Quantum bond vibrations in a C₁₄H₁₂ skeleton with one five-membered ring and one six-membered ring

In a Su–Schrieffer–Heeger model without Coulomb terms, 14 π electrons in all, each of spin ½, move on 14 carbon atoms, bonded along 1–2–3–4–5–6–7–8–9–5, 7–13–12–11–10–8, 10–14. The one-electron matrix h has −t on each of the 15 bonds, and each t is the coordinate of its own untruncated oscillator, with the potential (t − 1)²/κ and the quantum ω. In units of an unstrained bond's hopping, κ = 1 and ω = 0.05. Enclose the ground energy E, counted from the free oscillators' zero-point energy.

Bounds are rounded outwards (lower ones down, upper ones up), and both terms of a bond's energy are rounded so as to lower it. The tables' gaps come from the printed numbers.

At t = 1, det(x + h) = (x − 1)(x¹³ + x¹² − 14x¹¹ − 14x¹⁰ + 71x⁹ + 69x⁸ − 162x⁷ − 148x⁶ + 165x⁵ + 131x⁴ − 63x³ − 31x² + 9x + 1). The occupied Hückel levels are −2.416, −1.867, −1.526, −1.352, −1.000, −0.497, −0.369, which before rounding give −18.053. A Lewis structure that doubles 1–2, 3–4, 5–6, 7–13, 8–9, 10–14, 11–12, at t = 2, gives E ≤ −7·3 = −21.

At any geometry the electrons' energy is at least −tr|X|, with X = h − μ, and tr|X| ≤ tr(A + XA⁻¹X)/2 for every matrix A > 0. That is quadratic in the t's, so H lies above a set of softened harmonic oscillators. For μ = 0 and a diagonal A, each atom adds −A/2. A bond gains −ct², with c the mean of 1/A on its two atoms, and its ground energy is −c/(1 − κc) + (ω/2)(√(1 − κc) − 1).
A = 2.5, as in McClelland's bound, gives E ≥ −14·1.25 − 15(0.6667 + 0.0057) = −27.586. Better, take A = 1.9 on the two atoms with one bond, 2.4 on the eight atoms with two bonds and 2.8 on the four atoms with three bonds:
one bond of type 1–2: c = 215/456, 1 − κc = 241/456, energy −0.8922 − 0.0069
one bond of type 1–3: c = 235/532, 1 − κc = 297/532, energy −0.7913 − 0.0064
four bonds of type 2–2: c = 5/12, 1 − κc = 7/12, energy −0.7143 − 0.006
seven bonds of type 2–3: c = 65/168, 1 − κc = 103/168, energy −0.6311 − 0.0055
two bonds of type 3–3: c = 5/14, 1 − κc = 9/14, energy −0.5556 − 0.005
So E ≥ −(2·1.9 + 8·2.4 + 4·2.8)/2 − 1·0.8991 − 1·0.7977 − 4·0.7203 − 7·0.6366 − 2·0.5606 = −27.2554.

From above, relaxing the bonds to t = 1 + κp, with p the bond order, moves the levels to −3.73, −2.98, −2.52, −2.22, −1.69, −0.96, −0.87, at an elastic cost of 6.026. From the unrounded levels, that determinant gives E ≤ −23.896, and mixing in states with one phonon and one electron–hole pair gives E ≤ −23.926 (30 ms). The unrounded levels' HOMO–LUMO gap goes from 0.458 to 1.191. The tables give upper minus lower bound relative to the upper bound's gain over Hückel, here 5.873. The choice A = |X|, with μ at the Fermi level, makes the inequality exact at one geometry. At the relaxed one its diagonal is 1.80, 2.28, 2.12, 2.13, 2.42, 1.94, 2.43, 2.37, 1.99, 2.55, 2.05, 2.21, 2.04, 1.59. The first two rows are worked above, and each later bound is a separate certificate with a full matrix A.
A | E ≥ | gap
a number | −27.586 | 62%
by number of bonds | −27.2554 | 57%
|X| with every t ≈ 1.60 | no bound: the oscillators are unstable | undefined
|X| at the relaxed geometry | −24.066 | 2.4%
optimized (0.1 s) | −24.059 | 2.3%

At the relaxed geometry the comparison potential touches the true one and is convex, so for classical nuclei that geometry is the global minimum (to 10⁻⁶ in energy). The optimized A leaves frequencies of 0.26, 0.31, 0.36, 0.42, 0.47, 0.50, 0.55, 0.64, 0.66, 0.68, 0.73, 0.75, 0.77, 0.78, 0.80 times ω. Against the determinant it loses 0.163, 2.2% of that in the potential's minimum and 97.8% in zero-point energy, while the phonon admixture gains 0.030. Uncertified:
bonds | Hückel p | relaxed t | mean t in the lower bound
1–2 | 0.87 | 1.93 | 1.93
2–3 | 0.48 | 1.35 | 1.36
3–4 | 0.79 | 1.87 | 1.86
4–5 | 0.46 | 1.36 | 1.37
5–6 | 0.64 | 1.76 | 1.72
5–9 | 0.52 | 1.43 | 1.45
6–7 | 0.54 | 1.44 | 1.46
7–8 | 0.46 | 1.39 | 1.40
7–13 | 0.61 | 1.73 | 1.70
8–9 | 0.68 | 1.78 | 1.75
8–10 | 0.42 | 1.34 | 1.35
10–11 | 0.50 | 1.39 | 1.40
10–14 | 0.73 | 1.84 | 1.82
11–12 | 0.72 | 1.82 | 1.79
12–13 | 0.62 | 1.49 | 1.51

one change | range of relaxed t | E ≥, relaxed A | E ≥, optimized A | E ≤ | gap
ω = 0.03 | as above | −23.999 | −23.995 | −23.914 | 1.4%
ω = 0.3 | as above | −24.914 | −24.792 | −24.058 | 12%
ω = 0.5 | as above | −25.592 | −25.322 | −24.147 | 19%
ω = 1 | as above | −27.287 | −26.522 | −24.327 | 35%
κ = 0.1 | 1.04 to 1.09 | −18.647 | −18.647 | −18.628 | 3.3%
κ = 0.2 | 1.08 to 1.18 | −19.241 | −19.240 | −19.205 | 3.0%
κ = 0.3 | 1.12 to 1.27 | −19.837 | −19.835 | −19.785 | 2.9%
κ = 1.2 | 1.39 to 2.13 | unstable | −25.292 | −25.143 | 2.1%
κ = 1.5 | 1.45 to 2.43 | unstable | −27.170 | −26.998 | 1.9%